A moment hierarchy for spins 3/2 on a ring of 10 with second-neighbour bonds

All 10 sites have spin s = 3/2. H = Σ J Sᵢ·Sⱼ over 20 bonds:
J = 1 on the path 1–2–…–10, 1–3, 1–9, 1–10, 2–4, 2–10, 3–5, 4–6, 5–7, 6–8, 7–9, 8–10
It has 1,048,576 states and 20 site symmetries. Enclose its ground-state energy E₀.

Bounds are rounded outwards (lower ones down, upper ones up), and μ is rounded up. Gaps and percentages come from the printed bounds.

Luttinger–Tisza. The matrix J has det(x − J) = x(x + 1)⁴(x − 4)(x² − 5)². Its lowest eigenvalue is about −2.2361 (2-fold), so J + μ ⪰ 0 for μ = 2.237. Then H + ½Σ μSᵢ² is a sum of squares, and E₀ ≥ −½Σ μ s(s+1) = −½(10×2.237×3.75) ≥ −41.944. With s² instead, unentangled states have ⟨H⟩ ≥ −25.167.

Or split H into solvable pieces and their symmetry images, and add up the minima. S(A) sums the spins on the sites A:
  0.25 S₁·S(3,9) ≥ −0.25×(3/2)×(3 + 1) = −1.5 [10 images]
  0.25 S(1,2,3)² ≥ 0.25×(1/2)×(3/2) = 0.1875 [10 images]
Pairs in several pieces get their full J: 2×0.5 = 1 on 1–2; 0.5 + 2×0.25 = 1 on 1–3 (and pairs equivalent by symmetry). Subtract the squares' s(s+1) terms, 7.5×3.75 = 28.125. So E₀ ≥ −10×1.5 + 10×0.1875 − 28.125 = −41.25. Luttinger–Tisza's optimum would make 0.25 S(1,2,3)² ≈ 0.14, below its minimum.

From above, couple spins of sizes a and b to c (a ⊗ b → c), step by step. In a coupled state Sᵢ acts as gᵢS(A) (projection theorem), with g = 1 at first. Joining A to B adds the energy K times the product S(A)·S(B), where K = Σ J gᵢgⱼ over the bonds between them:
  Align S(1,5) to 3: g = 1/2.
  Align S(4,10) to 3: g = 1/2.
  Align S(6,9) to 3: g = 1/2.
  S(1,5) with S₃, 3 ⊗ 3/2 → 3/2: product (3.75 − 12 − 3.75)/2 = −6, K = 2×1×(1/2) = 1, energy −6; g scales by (12 − 6)/3.75 = 8/5 and −3/5.
  S₂ with S(4,10), 3/2 ⊗ 3 → 3/2: product (3.75 − 3.75 − 12)/2 = −6, K = 2×1×(1/2) = 1, energy −6; g scales by (3.75 − 6)/3.75 = −3/5 and 8/5.
  S(1,3,5) with S₈, 3/2 ⊗ 3/2 → 3: product (12 − 3.75 − 3.75)/2 = 2.25, K = 0, energy 0; g scales by 1/2 and 1/2.
  S(2,4,10) with S₇, 3/2 ⊗ 3/2 → 3: product (12 − 3.75 − 3.75)/2 = 2.25, K = 0, energy 0; g scales by 1/2 and 1/2.
  S(1,3,5,8) with S(2,4,7,10), 3 ⊗ 3 → 3: product (12 − 12 − 12)/2 = −6, K = 2×1×(−3/10)×(2/5) + 2×1×(2/5)×(2/5) + 1×(−3/10)×(−3/10) + 2×1×(2/5)×(1/2) + 1×(1/2)×(1/2) = 0.82, energy −4.92; g scales by 1/2 and 1/2.
  S(1…5,7,8,10) with S(6,9), 3 ⊗ 3 → 0: product (0 − 12 − 12)/2 = −12, K = 4×1×(1/5)×(1/2) + 4×1×(1/4)×(1/2) = 0.9, energy −10.8.
So E₀ ≤ −2×6 − 4.92 − 10.8 = −27.72, with S = 0.

Matrix-product states of spin 0 keeping 10, 30, 100 and 155 multiplets (1 s) certify E₀ ≤ −31.092, −31.646, −31.680 and −31.680. From below, minimize ⟨H⟩ over moments that obey ⟨O†O⟩ ≥ 0 for O in a growing span of operators, and two commutator conditions that any ground state meets. Quadratics are Sᵢ·Sⱼ, Sᵢ×Sⱼ and the symmetric traceless tensors SᵢᵃSⱼᵇ (also with i = j). Gaps are relative to the best trial energy, −31.680:
  the identity and the 10 spins, which is Luttinger–Tisza with the best μ (5 moments, <0.1 s): E₀ ≥ −41.927, gap 32%
  + quadratics on the 20 bonds (51 moments, <0.1 s): E₀ ≥ −32.840, gap 3.7%
  + quadratics on 40 pairs within distance 2 (76 moments, 0.1 s): E₀ ≥ −32.492, gap 2.6%
  + quadratics on all 45 pairs (76 moments, 0.1 s): E₀ ≥ −32.444, gap 2.4%
  + ⟨[H, Sᵢ·Sⱼ×Sₖ]⟩ = 0 (76 moments, <0.1 s): E₀ ≥ −32.431, gap 2.4%
  + ⟨[O†, [H, O]]⟩ ≥ 0 (76 moments, 0.3 s): E₀ ≥ −32.235, gap 1.8%
  + Sᵢ(Sⱼ·Sₖ) and Sᵢ·Sⱼ×Sₖ on connected sites (517 moments, 1 s): E₀ ≥ −31.784, gap 0.33%
So −3.1784 ≤ E₀/10 ≤ −3.1680. Entanglement gains at least −25.167 + 31.68 = 6.513, and the enclosure's width, 0.104, is 1.6% of that.

The quadratics gain 9.483 in reaching −32.444. That bound falls to −33.413 (10% of the gain lost) without Sᵢ·Sⱼ, falls to −38.311 (62% of the gain lost) without Sᵢ×Sⱼ and falls to −32.495 (under 1% of the gain lost) without the tensors.

Uncertified mean ⟨Sᵢ·Sⱼ⟩ in the last relaxation (trial state in brackets):
  distance 1: −0.88 (−0.88) on 10 pairs like 1–2, −2.30 (−2.29) on 10 pairs like 1–3
  distance 2: 1.68 (1.68) on 10 pairs like 1–4, 0.65 (0.64) on 10 pairs like 1–5
  distance 3: −2.05 (−2.06) on 5 pairs like 1–6
The pieces' gap of 30% arises as the trial state's unrounded correlations give 0.25 S₁·S(3,9) ≈ −1.14 against −1.5 and 0.25 S(1,2,3)² ≈ 0.79 against 0.1875.

With ⟨H⟩ at most the trial energy, quadratics and commutators certify that in any ground state ⟨Sᵢ·Sⱼ⟩, averaged over the 10 pairs like 1–2, is in [−1.05, −0.75], out of [−3.75, 2.25]. Likewise S(S+1) ≤ 2, so the total spin is at most 1.